Bounds on the lowest ²Σ⁺ and ⁴Π levels of BeLi⁴⁺ at R = 0.5 bohr

Three electrons move in the continuum around fixed nuclei: Be and Li are a distance R apart, where R = 0.5. In atomic units Ĥ = h₁ + h₂ + h₃ + 1/r₁₂ + 1/r₁₃ + 1/r₂₃, with h = −∇²/2 − 4/r_Be − 3/r_Li. Energies omit the nuclear repulsion, 12/0.5 = 24. The point group is C∞v, of whose rotations about the z axis only multiples of 45° are used to sort the states. In each of the sectors ²Σ⁺ (totally symmetric) and ⁴Π (transforming like x), the levels are E₀ ≤ E₁ ≤ …, with each multiplet counted once. Enclose E₀.

Bounds are rounded outwards (lower ones and ρ down, upper ones up). Percentage gaps come from the printed numbers.

The simplest bound unites the centres. With the hydrogen-like g_A = −∇²/2 − 7/r_A, h = (4/7)g_Be + (3/7)g_Li, so dropping the repulsion and filling each g's shells gives at least −55.125 for doublets (1s² 2s) and −36.75 for quartets (1s 2s 2p). The states of h below −1.23 are counted by the eigenvalues above 1 of its Birman–Schwinger kernel. Expanding that in 1300 Sturmians, with a bound on the rest, shows that eigenvalue number 31 is at most 0.927, so there are only 30: 10×σ + 6×π + 3×δ + φ. Gaussian orbitals |i⟩ approximate those, and 3×π + 3×σ + δ more allow for correlation. Bounds on their residuals prove h ≥ Σ eᵢ|i⟩⟨i| − 1.23(1 − P), where P projects on all 41. These are the main ones used below, with their radius about the centre of charge, their mean inverse distance from each kind of centre (which shows where they sit) and their e:

orbital | √⟨r²⟩ | ⟨1/r_Be⟩ | ⟨1/r_Li⟩ | e
1σ | 0.406 | 3.81 | 2.71 | −14.617
2σ | 0.639 | 2.30 | 2.71 | −7.832
1π | 0.894 | 1.43 | 1.37 | −5.408
3σ | 1.22 | 1.23 | 1.06 | −4.625
4σ | 1.7 | 0.88 | 0.95 | −3.089
5σ | 1.5 | 0.85 | 0.86 | −2.843
2π | 1.6 | 0.80 | 0.80 | −2.766
1δ | 1.7 | 0.73 | 0.72 | −2.632
3π | 2.1 | 0.68 | 0.66 | −2.509
1φ | 2.8 | 0.43 | 0.43 | −1.514

Without repulsion a configuration has its bare energy, the sum of its e. Bazley's projection restores part of the repulsion: by Cauchy–Schwarz, 1/r₁₂ is at least the operator that is (Q r₁₂ Q)⁻¹ on a set Q of orbital pairs and 0 elsewhere. One use of it is to split Ĥ into pairs, as half the sum of hᵢ + hⱼ + 2/rᵢⱼ. Each term is then above −19.690 (³Σ⁺) as a triplet and −24.750 (¹Σ⁺) as a singlet. That gives (3/4)(−19.690 − 24.750) ≥ −33.330 for doublets, which have on average 3/2 pairs of each kind, and (3/2)(−19.690) ≥ −29.535 for quartets, whose three pairs are all triplets. With the three projected repulsions kept together, a state with an electron outside P is only known to lie above the other two electrons' bound plus that electron's −1.23. That is a ceiling on the bounds, at −26.924 − 1.23 = −28.154 for doublets and −21.041 − 1.23 = −22.271 for quartets. With all pairs in Q, the sectors with the lowest bounds are:

sector | lowest configuration | bare | configurations | E₀ ≥
²Σ⁺ | (1σ)² 2σ | −14.617 − 14.617 − 7.832 = −37.066 | 2402 | −31.715
²Π | (1σ)² 1π | −14.617 − 14.617 − 5.408 = −34.642 | 3718 | −29.976
²Δ | (1σ)² 1δ | −14.617 − 14.617 − 2.632 = −31.866 | 2860 | −28.300
²Φ | (1σ)² 1φ | −14.617 − 14.617 − 1.514 = −30.748 | 2022 | ceiling
⁴Π | 1σ 2σ 1π | −14.617 − 7.832 − 5.408 = −27.857 | 1747 | −24.248
⁴Σ⁺ | 1σ 2σ 3σ | −14.617 − 7.832 − 4.625 = −27.074 | 1012 | −23.936
⁴Δ | 1σ 2σ 1δ | −14.617 − 7.832 − 2.632 = −25.081 | 1325 | −22.438
⁴Σ⁻ | 1σ (1π)² | −14.617 − 5.408 − 5.408 = −25.433 | 908 | ceiling
⁴Φ | 1σ 2σ 1φ | −14.617 − 7.832 − 1.514 = −23.963 | 923 | ceiling

The next bare energies in ²Σ⁺ are (1σ)² 3σ at −33.859, (1σ)² 4σ at −32.323 and (1σ)² 5σ at −32.077. The next bare energies in ⁴Π are 1σ 2σ 2π at −25.215, 1σ 2σ 3π at −24.958 and 1σ 1π 3σ at −24.650. With Q limited to pairs of the lowest orbitals (26 s in all), the ceiling and the first two levels' bounds are:

orbitals | ²Σ⁺ ceiling | E₀ ≥ | E₁ ≥ | ⁴Π ceiling | E₀ ≥ | E₁ ≥
2 | −28.471 | −32.335 | −31.867 | −22.421 | −26.600 | −24.652
4 | −28.457 | −32.321 | −31.853 | −22.421 | −24.571 | −23.958
5 | −28.410 | −32.251 | −30.270 | −22.400 | −24.541 | −23.937
7 | −28.400 | −32.187 | −30.086 | −22.378 | −24.514 | −23.915
13 | −28.395 | −32.177 | −30.075 | −22.376 | −24.468 | −22.696
18 | −28.379 | −32.139 | −30.029 | −22.364 | −24.450 | −22.678
30 | −28.372 | −32.130 | −30.012 | −22.362 | −24.438 | −22.605
35 | −28.330 | −32.008 | −29.954 | −22.333 | −24.376 | −22.576
41 | −28.154 | −31.715 | −29.712 | −22.271 | −24.248 | −22.495

For a normalized ψ of K symmetrized correlated Gaussians, λ = ⟨Ĥ⟩ is an upper bound and r = (Ĥ − λ)ψ is the residual. If λ < ρ ≤ E₁, then (Ĥ − E₀)(Ĥ − ρ) ≥ 0, which gives Temple's E₀ ≥ λ − ‖r‖²/(ρ − λ). Even with half its kinetic energy, h is certified to stay above −23. So with T the electrons' kinetic energy and any s > 0, Ĥ + c ≥ (T + s)/2 for c = 69 + s/2. Dividing the product by Ĥ + c discounts the residual's short wavelengths, and gives the weighted bound E₀ ≥ λ − μ(ρ + c)/(ρ − λ) for a certified μ ≥ 2⟨r|(T + s)⁻¹|r⟩. Both norms are rounded up far enough to cover the rounding of λ.

²Σ⁺ has ρ = −29.712, s = 20 and c = 79:

K | λ | ‖r‖² | μ | Temple's bound | weighted bound | seconds
4 | −30.477 | 172 | 1.33 | −255.4 | −116.168 | 0.09
8 | −31.017 | 123 | 0.623 | −125.3 | −54.547 | 0.2
16 | −31.305 | 82.9 | 0.234 | −83.4 | −38.546 | 0.5
32 | −31.406 | 60.5 | 0.0890 | −67.2 | −33.996 | 1.6
64 | −31.441 | 31.5 | 0.0231 | −49.7 | −32.100 | 4.8
128 | −31.449 | 16.5 | 0.00496 | −40.95 | −31.590 | 16
256 | −31.4515 | 7.19 | 0.000967 | −35.59 | −31.4789 | 58

In the last row ρ − λ = 1.7395, so the weighted bound subtracts 0.000967·49.288/1.7395 ≤ 0.0274.

⁴Π has ρ = −22.495, s = 20 and c = 79 (its Gaussians also reach ⁴Φ, which Bazley's bound puts above −22.271):

K | λ | ‖r‖² | μ | Temple's bound | weighted bound | seconds
4 | −23.528 | 112 | 0.824 | −132.0 | −68.601 | 0.1
8 | −23.902 | 79.8 | 0.391 | −80.7 | −39.605 | 0.3
16 | −24.104 | 52.8 | 0.139 | −57.0 | −28.986 | 0.8
32 | −24.169 | 34.3 | 0.0441 | −44.7 | −25.658 | 2.4
64 | −24.187 | 18.7 | 0.0135 | −35.3 | −24.638 | 7.8
128 | −24.1928 | 11.3 | 0.00299 | −30.85 | −24.2924 | 30
256 | −24.1939 | 4.61 | 0.000709 | −26.91 | −24.2175 | 130

In the last row ρ − λ = 1.6989, so the weighted bound subtracts 0.000709·56.505/1.6989 ≤ 0.0236.

Here are the lower bounds together. In brackets is each one's gap to the best upper bound, relative to the ionization energy (the ion's ground energy, from a separate trial function, less this level's upper bound: −26.768 + 31.451 = 4.683 for ²Σ⁺) and the mean electron repulsion (3.441 for ⁴Π).

method | ²Σ⁺ | ⁴Π
united centres | −55.125 (506%) | −36.75 (365%)
bare | −37.066 (120%) | −27.857 (106%)
pairs | −33.330 (40%) | −29.535 (155%)
Bazley, 41 orbitals | −31.715 (5.6%) | −24.248 (1.6%)
Temple | −35.59 (88%) | −26.91 (79%)
weighted | −31.4789 (0.59%) | −24.2175 (0.69%)
E₀ ∈ | [−31.4789, −31.4515] | [−24.2175, −24.1939]

⁴Π − ²Σ⁺ is in [7.2340, 7.2850], and the first row whose bound on ⁴Π proves that order is "bare". Adding 24 for the centres puts ²Σ⁺ above −7.479, at least 10.618 above separated ground-state Be²⁺ + Li²⁺ (at most −(4 − 5/16)² − 9/2 ≤ −18.097, by a screened 1s² trial function). The lowest doublet is ²Σ⁺, as the same methods give ²Π ≥ −29.976, ²Δ ≥ −28.300 and at least −28.154 in every other sector. The lowest quartet is ⁴Π, as the same methods give ⁴Σ⁺ ≥ −23.936, ⁴Δ ≥ −22.438 and at least −22.271 in every other sector. The last trial functions have these means, which are not bounds (Σ runs over the electrons or their pairs, and equivalent centres are averaged):

state | kinetic energy | r₁₂ | Σ1/rᵢⱼ | Σ1/r_Be | Σ1/r_Li
²Σ⁺ | 22.722 | 0.757 | 5.270 | 9.173 | 7.583
⁴Π | 19.784 | 1.05 | 3.441 | 7.094 | 6.347